Lower bounds from spin-reflection positivity for a Möbius ladder with 3 rungs in the Hubbard model

The six sites have one orbital each, and the nine bonds are 1–2–3–4–5–6, 1–4, 1–6, 2–5 and 3–6. The Hamiltonian is H = −t Σ hᵢⱼ + U Σ nᵢ↑nᵢ↓, where hᵢⱼ = Σσ (c†ᵢσ cⱼσ + h.c.) hops along a bond. Here t = 1 and U = 3, so energies are in units of t.

E(M) is the lowest energy of this finite lattice model with six electrons and Sᶻ = M, that is, with total spin at least M. We certify these energies and the spin gap.

Bounds are rounded outwards (lower ones down, upper ones up), unless marked ≈. Differences and percentages come from the printed numbers.

Sites 1, 3 and 5 form one sublattice, against three in the other, and we start from half the difference, M = 0. Exchange particles and holes for the down spins, with a sign on one sublattice. A state becomes a 20×20 matrix W, indexed by the occupations a of three up electrons and b of three down holes. H acts as L(W) = TW + WT + D∘W, where T is the spinless hopping, ∘ multiplies entries, and D(a, b) = 9 − 3a·b. The cross term is minus a Gram matrix.

Replacing a Hermitian W by |W| can't raise that term and changes no other, so some lowest state has W₀ ⪰ 0 (Lieb). If W ≻ 0 and L(W) ⪰ eW, then E(0) tr(W₀W) = tr(W₀L(W)) ≥ e tr(W₀W). This matrix form of Barta's bound needs only 20×20 factorizations for 400 amplitudes. The one-electron levels are ±3 and 0 (four times). W = 1 has L(W) = 2T, so the lowest three give e ≈ 2×(−3.000) = −6.000. The best determinant found gives −3.88267 and a converged Lanczos vector −4.07719. Errors below are measured from the latter, as shares of the correlation energy between the two, 0.19452.

The matrix exp(−βT) is a projected spin-density-wave state, and multiplying its entries by exp(−gD), a Gutzwiller factor, keeps it positive. With tr W² = 1 and δ = 10⁻⁷ added to the diagonal, the largest e and the Rayleigh quotient bracket E(0) (a dash is below −100):

β | g = 0 | g = 0.05 | g = 0.1 | g = 0.2 | g = 0.3
0.3 | [−4.55, −3.74] | [−4.60, −3.52] | [−4.74, −3.26] | [−5.02, −2.6] | [−5.3, −2.1]
0.5 | [−11.5, −3.991] | [−4.77, −3.985] | [−4.41, −3.87] | [−4.77, −3.42] | [−5.1, −2.8]
0.7 | [−43, −3.87] | [−8.7, −4.010] | [−4.33, −4.020] | [−4.66, −3.72] | [−5.06, −3.19]
1.5 | [–, −3.54] | [−16, −3.84] | [−6.8, −4.006] | [−4.61, −3.93] | [−5.2, −3.50]
3 | [–, −3.50] | [−18, −3.82] | [−7.5, −3.995] | [−4.60, −3.94] | [−5.2, −3.52]
10 | [–, −3.50] | [−18, −3.82] | [−7.5, −3.995] | [−4.60, −3.94] | [−5.2, −3.52]

The best lower bound here, at β = 0.7 and g = 0.1, errs by 130%, and the best upper bound, at the same point, by 29%. Lanczos vectors grown from W = 1 needn't be positive, so δ is tuned for their lower bounds.

steps | least eigenvalue of W | δ | E(0) ≥ | error | E(0) ≤ | error
4 | 0.03 | 0.01 | −4.24 | 84% | −4.041 | 19%

After 6 Lanczos steps, W's eigenvalues begin 0.567, 0.567, 0.278, 0.278 and 0.278. With δ = 10⁻⁷ it proves −4.07721 ≤ E(0) ≤ −4.07719, in <0.01 s. Other sectors go the same way.

M | size of W | free electrons | E(M) ≥ | E(M) ≤ | E(M) − E(M − 1)
0 | 20 | −6.000 | −4.0773 | −4.0771 | –
1 | 15 | −6.000 | −3.9772 | −3.9771 | [0.0999, 0.1002]
2 | 6 | −6.000 | −3.7524 | −3.7523 | [0.2247, 0.2249]
3 | 1 | 0.000 | 0.0000 | 0.0000 | [3.7523, 3.7524]

So the ground state is a singlet, and the lowest state of higher spin is 0.0999 to 0.1002 above it, against 0.000 for free electrons.